Counting the levels of He⁺ beside an antiproton under −0.08 at R = 20

An electron in ℝ³ has H = −½Δ − 2/r_A + 1/r_B in atomic units, with A and B fixed 20 apart. How many states, not counting spin, lie below E = −0.08?

Intervals for energies are rounded outwards (lower ends down, upper ends up). The percentage comes from the printed numbers.

The united atom, of charge 1, has n < 5/2 there, or 1 + 4 = 5 states. Separate atoms, each shifted by the other charge over R, have 1 + 4 + 9 = 14 on A under −13/100. The classical phase space holds 20.9. None of this is a proof.

With ξ = (r_A+r_B)/20, η = (r_B−r_A)/20 and axial angular momentum ±m, 2r_Ar_B(H + 0.08) splits into
X = −∂(ξ²−1)∂ + m²/(ξ²−1) + 16(ξ²−1) − 20ξ and Y = −∂(1−η²)∂ + m²/(1−η²) + 16(1−η²) − 60η.
Its positive prefactor keeps the number of negative directions, so each pair of eigenvalues with αᵢ + βⱼ < 0 is one level under −0.08, whose united-atom name has l = j+m and n = i+l+1. On Laguerre and Legendre series X and Y are diagonal plus squares. Dropping all squares gives αᵢ ≥ 8(2i+m+1) − m²/4 − 23.75 and βⱼ ≥ l(l+1) − 60. Keeping the squares among the first N and L coefficients raises these floors, and setting the other coefficients to zero gives ceilings. That brackets the number of levels at each m:
N | L | m=0 | m=1 | m=2 | m≥3 | states | time
0 | 0 | 0–32 | 0–22 | 0–16 | 0–15 | 0–138 | 4 ms
2 | 3 | 2–24 | 2–15 | 1–7 | 0–4 | 8–76 | 30 ms
3 | 5 | 5–17 | 4–8 | 2–4 | 0–1 | 17–43 | 30 ms
4 | 7 | 8–12 | 4–6 | 2–3 | 0 | 20–30 | 20 ms
5 | 9 | 8 | 4 | 2 | 0 | 20 | 30 ms

Here are the eigenvalues, each certified to a unit in its last place, and the last β with which each α has a negative sum. All of them grow with m, so the first empty m ends the list.
m = 0: α = −13.6, 1.6, 20.5, 42.2, 66.4, …; β = −47.1, −22.1, 0.6, 20.8, …. −13.6 pairs up to 0.6 (1sσ to 3dσ); 1.6 pairs up to −22.1 (2sσ, 3pσ); 20.5 pairs up to −22.1 (3sσ, 4pσ); 42.2 pairs up to −47.1 (4sσ).
m = 1: α = −7.09, 10.16, 30.55, 53.60, …; β = −33.90, −9.99, 11.55, …. −7.09 pairs up to −9.99 (2pπ, 3dπ); 10.16 pairs up to −33.90 (3pπ); 30.55 pairs up to −33.90 (4pπ).
m = 2: α = −0.4, 18.6, 40.5, …; β = −20.3, 2.6, …. −0.4 pairs up to −20.3 (3dδ); 18.6 pairs up to −20.3 (4dδ).
m = 3: α = 6.43, …; β = −6.19, …. No sum is negative.
That makes exactly 8 + 2×(4 + 2) = 20 states.

Compared with the united atom, 3pπ, 3pσ, 3dσ, 3dδ, 3sσ, 3dπ, 4pσ, 4sσ, 4pπ and 4dδ have sunk below −0.08. The last level in is 4dδ, in [−0.08417, −0.08416], and the first out is 4dπ, in [−0.07952, −0.07951]. Phase space was 4.5% too high.

At R = 10, X's last terms become 4(ξ²−1) − 10ξ, and Y's 4(1−η²) − 30η.
m = 0: α = −7.81, −0.28, 10.43, 23.52, …; β = −21.90, −6.18, 7.67, 19.32, …. −7.81 pairs up to 7.67 (1sσ to 3dσ); −0.28 pairs up to −6.18 (2sσ, 3pσ); 10.43 pairs up to −21.90 (3sσ).
m = 1: α = −5.2, 4.3, 16.3, …; β = −13.4, 1.5, 14.5, …. −5.2 pairs up to 1.5 (2pπ, 3dπ); 4.3 pairs up to −13.4 (3pπ).
m = 2: α = −2.3, 8.7, …; β = −4.3, 9.9, …. −2.3 pairs up to −4.3 (3dδ).
m = 3: α = 0.7, …; β = 5.5, …. No sum is negative.
That makes exactly 6 + 2×(3 + 1) = 14 states. From R = 20, the list loses 4dδ, 4pπ, 4pσ and 4sσ.

At R = 40, X's last terms become 64(ξ²−1) − 40ξ, and Y's 64(1−η²) − 120η.
m = 0: α = −25.6, 5.5, 40.5, 78.7, 119.9, …; β = −98.5, −56.6, −17.5, 18.5, 51.0, …. −25.6 pairs up to 18.5 (1sσ to 4fσ); 5.5 pairs up to −17.5 (2sσ to 4dσ); 40.5 pairs up to −56.6 (3sσ, 4pσ); 78.7 pairs up to −98.5 (4sσ).
m = 1: α = −11.0, 22.1, 58.7, 98.5, …; β = −76.8, −36.2, 1.4, 35.7, …. −11.0 pairs up to 1.4 (2pπ to 4fπ); 22.1 pairs up to −36.2 (3pπ, 4dπ); 58.7 pairs up to −76.8 (4pπ).
m = 2: α = 3.6, 38.6, 76.9, …; β = −54.7, −15.6, 20.5, …. 3.6 pairs up to −15.6 (3dδ, 4fδ); 38.6 pairs up to −54.7 (4dδ).
m = 3: α = 18.2, 55.1, …; β = −32.4, 5.4, …. 18.2 pairs up to −32.4 (4fφ).
m = 4: α = 33.0, …; β = −9.8, …. No sum is negative.
That makes exactly 10 + 2×(6 + 3 + 1) = 30 states. From R = 20, the list gains 4fφ, 4fδ, 4fπ, 4fσ, 4dπ and 4dσ.